A strict-correlation bound on the ground state of four electrons hopping on 7 sites of a face-centred cubic lattice

A finite lattice model has four spin-polarized electrons, at most one per site. With coordinates in units of 1/√2, the sites are A (0,0,0), B (2,0,0), C (1,1,0), D (0,2,0), E (1,0,1), F (1,2,1), G (1,1,2). The Coulomb pair energy 100/r is rounded to w = 100, 71, 58, 50 at squared distances r² = 1, 2, 3, 4. A trap 10r² around C gives the rounded site energies v = A 10, B 10, C 0, D 10, E 10, F 10, G 20. With n_i counting the particles on site i, the Hamiltonian is Ĥ = T + Σ v_i n_i + W, where W is the total repulsion and T hops with amplitude −t = −5 along the bonds AC, AE, BC, BE, CD, CE, CF, DF, EG, FG. E₀ is its lowest eigenvalue.

Bounds are rounded outwards (lower ones down, upper ones up). Gaps come from the printed numbers.

The pair energies are
   B   C   D   E   F   G
A 71 100  71 100  58  58
B    100  50 100  58  58
C        100 100 100  71
D             58 100  58
E                 71 100
F                    100

Upper bounds. Without hopping, the best configuration (list of occupied sites) is ABDG, with repulsion 71 + 71 + 58 + 50 + 58 + 58 = 366 and site energy 50, so E₀ ≤ 416. A trial vector from diagonalizing 35 states gives E₀ ≤ 412.357, with ⟨n⟩ = A 0.98, B 0.99, C 0.02, D 0.98, E 0.02, F 0.04, G 0.97. Gaps are relative to the 3.643 that hopping gains.

Lower bounds. For any potential u, Ĥ = (T + Σ (v_i + u_i) n_i) + (W − Σ u_i n_i). The first part describes free fermions, and is at least the sum of its lowest filled levels, which are rounded down here. The second is classical, and is at least its minimum over the 35 configurations.
1. Take u = 0. The filled levels sum to −9.765 + 4.115 + 10.000 + 10.000 = 14.350. The classical minimum is 366, at ABDG. So E₀ ≥ 380.350 (gap 879%).
2. Take u = −v, which leaves bare hopping. The filled levels sum to −15.745 − 5.892 − 2.763 + 0.000 = −24.400. The classical minimum is 366 + 50 = 416, at ABDG. So E₀ ≥ 391.600 (gap 570%).
3. Take the mean field of the trial occupations, Σ_{j≠i} w_ij ⟨n_j⟩, rounded and shifted: u = (23, 2, 191, 4, 177, 134, 0). The filled levels sum to 11.690 + 13.660 + 19.657 + 32.678 = 77.685. The classical minimum is 529 − 525 = 4, at ACEF. So E₀ ≥ 81.685 (gap 9077%).
4. Maximize over u, which is Kohn–Sham theory with the strictly correlated functional, and round: u = (14, 7, 85, 0, 50, 37, 2). The filled levels sum to 8.827 + 15.774 + 20.485 + 23.161 = 68.247. The classical minimum is 366 − 23 = 343, at ABDG (tied with ABFG, ACEF, BCDG and BDEF). So E₀ ≥ 411.247 (gap 30%).

Before u is rounded, mixtures of the free ground states and of the classical minima share one density, A 0.97, B 0.98, C 0.02, D 0.98, E 0.05, F 0.05, G 0.95 (uncertified). The determinant of the filled levels is itself a trial state, with energy at most 413.0. The gap of 1.110 has two sources: the trial vector lies 0.392 above step 4's sum of levels and 0.718 above its classical minimum. Eight of the vector's likeliest configurations are
configuration | repulsion W | Σu | W − Σu above its minimum | probability
ABDG | 71 + 71 + 58 + 50 + 58 + 58 = 366 | 23 | 0 | 0.929
ABDF | 71 + 71 + 58 + 50 + 58 + 100 = 408 | 58 | 7 | 0.021
ABFG | 71 + 58 + 58 + 58 + 58 + 100 = 403 | 60 | 0 | 0.018
BDEG | 50 + 100 + 58 + 58 + 58 + 100 = 424 | 59 | 22 | 0.0077
BCDG | 100 + 50 + 58 + 100 + 71 + 58 = 437 | 94 | 0 | 0.0070
ABCG | 71 + 100 + 58 + 100 + 58 + 71 = 458 | 108 | 7 | 0.0043
ABDE | 71 + 71 + 100 + 50 + 100 + 58 = 450 | 71 | 36 | 0.0041
ADEG | 71 + 100 + 58 + 58 + 58 + 100 = 445 | 66 | 36 | 0.0040

Changing the hopping, with u optimized anew and each gap relative to that hopping's gain:
t | E₀ ≥, with u = 0 | E₀ ≥, best u | E₀ ≤ | gap
2 | 390.7 | 415.233 | 415.421 | 32%
5 | 380.3 | 411.247 | 412.357 | 30%
20 | 310.2 | 361.61 | 368.75 | 15%
50 | 164.4 | 227.12 | 237.88 | 6.0%
200 | −567.4 | −496.45 | −483.95 | 1.4%